Nucleation of superconductivity in a film in a reversing magnetic field

The linearized Ginzburg–Landau operator H = −∂²/∂x² + (−i∂/∂y − A(x))² acts in the continuum strip, with ∂ψ/∂x = ½ψ at x = 0 and ∂ψ/∂x = −½ψ at x = 3.5. The field B = A′ is 0.5 for 0 < x < 0.5, 0 for 0.5 < x < 1.5 and −0.5 for 1.5 < x < 3.5, and A(0) = 0. Enclose E, the bottom of the spectrum.

Bounds are rounded outwards (lower ones down, upper ones up), and the least values of G and the parabolas' minima are rounded down. Gaps come from the printed numbers.

Here A = ½x, 0.25 and −½x + 1 in turn. For ψ = e^(iky)f(x), the potential for f is (A − k)², with lowest level E(k).

From above, take f = 27 + 12x − 4x² on 0 < x < 3.5.
x | ∫f² | ∫f′² | ∫Af² | ∫A²f²
0 to 0.5 | 4411/10 | 152/3 | 13973/240 | 11149/1120
0.5 to 1.5 | 6016/5 | 64/3 | 1504/5 | 376/5
1.5 to 3.5 | 9632/5 | 512/3 | −4856/15 | 20378/105
The best k is ⟨A⟩ ≈ 0.0099, with energy 0.0680 + 0.0782 − 0.0001 + 0.1581 (the last from the boundary), so E ≤ 0.305.

At k = 0, for any continuous F, expanding ∫(f′ + Ff)² ≥ 0 bounds E(k) by the least of G = F′ − F² + A².
x | F | G | least
0 to 0.25 | −0.5 + 0.52x | 0.27 + 0.52x − 0.0204x² | 0.270
0.25 to 0.5 | −0.47 + 0.4x | 0.1791 + 0.376x + 0.09x² | 0.278
0.5 to 0.75 | −0.41 + 0.28x | 0.1744 + 0.2296x − 0.0784x² | 0.269
0.75 to 1 | −0.38 + 0.24x | 0.1581 + 0.1824x − 0.0576x² | 0.262
1 to 1.25 | −0.38 + 0.24x | 0.1581 + 0.1824x − 0.0576x² | 0.282
1.25 to 1.5 | −0.38 + 0.24x | 0.1581 + 0.1824x − 0.0576x² | 0.296
1.5 to 1.75 | −0.44 + 0.28x | 1.0864 − 0.7536x + 0.1716x² | 0.293
1.75 to 2 | −0.44 + 0.28x | 1.0864 − 0.7536x + 0.1716x² | 0.265
2 to 2.25 | −0.52 + 0.32x | 1.0496 − 0.6672x + 0.1476x² | 0.295
2.25 to 2.5 | −0.52 + 0.32x | 1.0496 − 0.6672x + 0.1476x² | 0.295
2.5 to 2.75 | −0.42 + 0.28x | 1.1036 − 0.7648x + 0.1716x² | 0.264
2.75 to 3 | −0.42 + 0.28x | 1.1036 − 0.7648x + 0.1716x² | 0.298
3 to 3.25 | −0.18 + 0.2x | 1.1676 − 0.928x + 0.21x² | 0.273
3.25 to 3.5 | 0.08 + 0.12x | 1.1136 − 1.0192x + 0.2356x² | 0.289
The boundary terms have the right sign, as F(0) = −0.5 ≥ −0.5 and F(3.5) = 0.5 ≤ 0.5, so E(0) ≥ 0.262, against an uncertified estimate of 0.302.

A ranges from −0.75 to 0.25, and beyond those k the potential only rises. In between, E(k) − k² is a minimum of functions linear in k, so it's concave and lies above its chords. Fine step potentials bound E(k) at each node:
k | E(k) ≥ | parabola below E back to the last node (rounded) | its minimum
−0.75 | 0.723 | – | –
−0.1 | 0.311 | k² + 0.2162k + 0.3226 | 0.310 at −0.11
0.02 | 0.302 | k² + 0.0050k + 0.3015 | 0.301 at −0.003
0.25 | 0.346 | k² − 0.0787k + 0.3032 | 0.301 at 0.04
The weakest stretch, −0.1 to 0.02, gives E ≥ 0.301.

Finite elements at k = 0.012 give E ≤ 0.301982. Adding nodes where the bound is weakest, with each E(k) bounded to five places:
nodes | weakest k | lower | gap/max abs(B) | seconds
2 | −0.06 | 0.249 | 0.11 | 0.08
4 | −2e-4 | 0.30160 | 7.6e-4 | 0.1
6 | 0.01 | 0.301941 | 8.2e-5 | 0.2
With 6 nodes, the parabolas stay above the unrounded upper bound outside [0, 0.02], so any minimizing k lies there.

At k = 0.012, ⟨x⟩ ≈ 1.64, ⟨(A − k)²⟩ ≈ 0.0776 and E″ ≈ 1.5, and the regions hold 0.1188, 0.3394 and 0.5418 of the state (uncertified).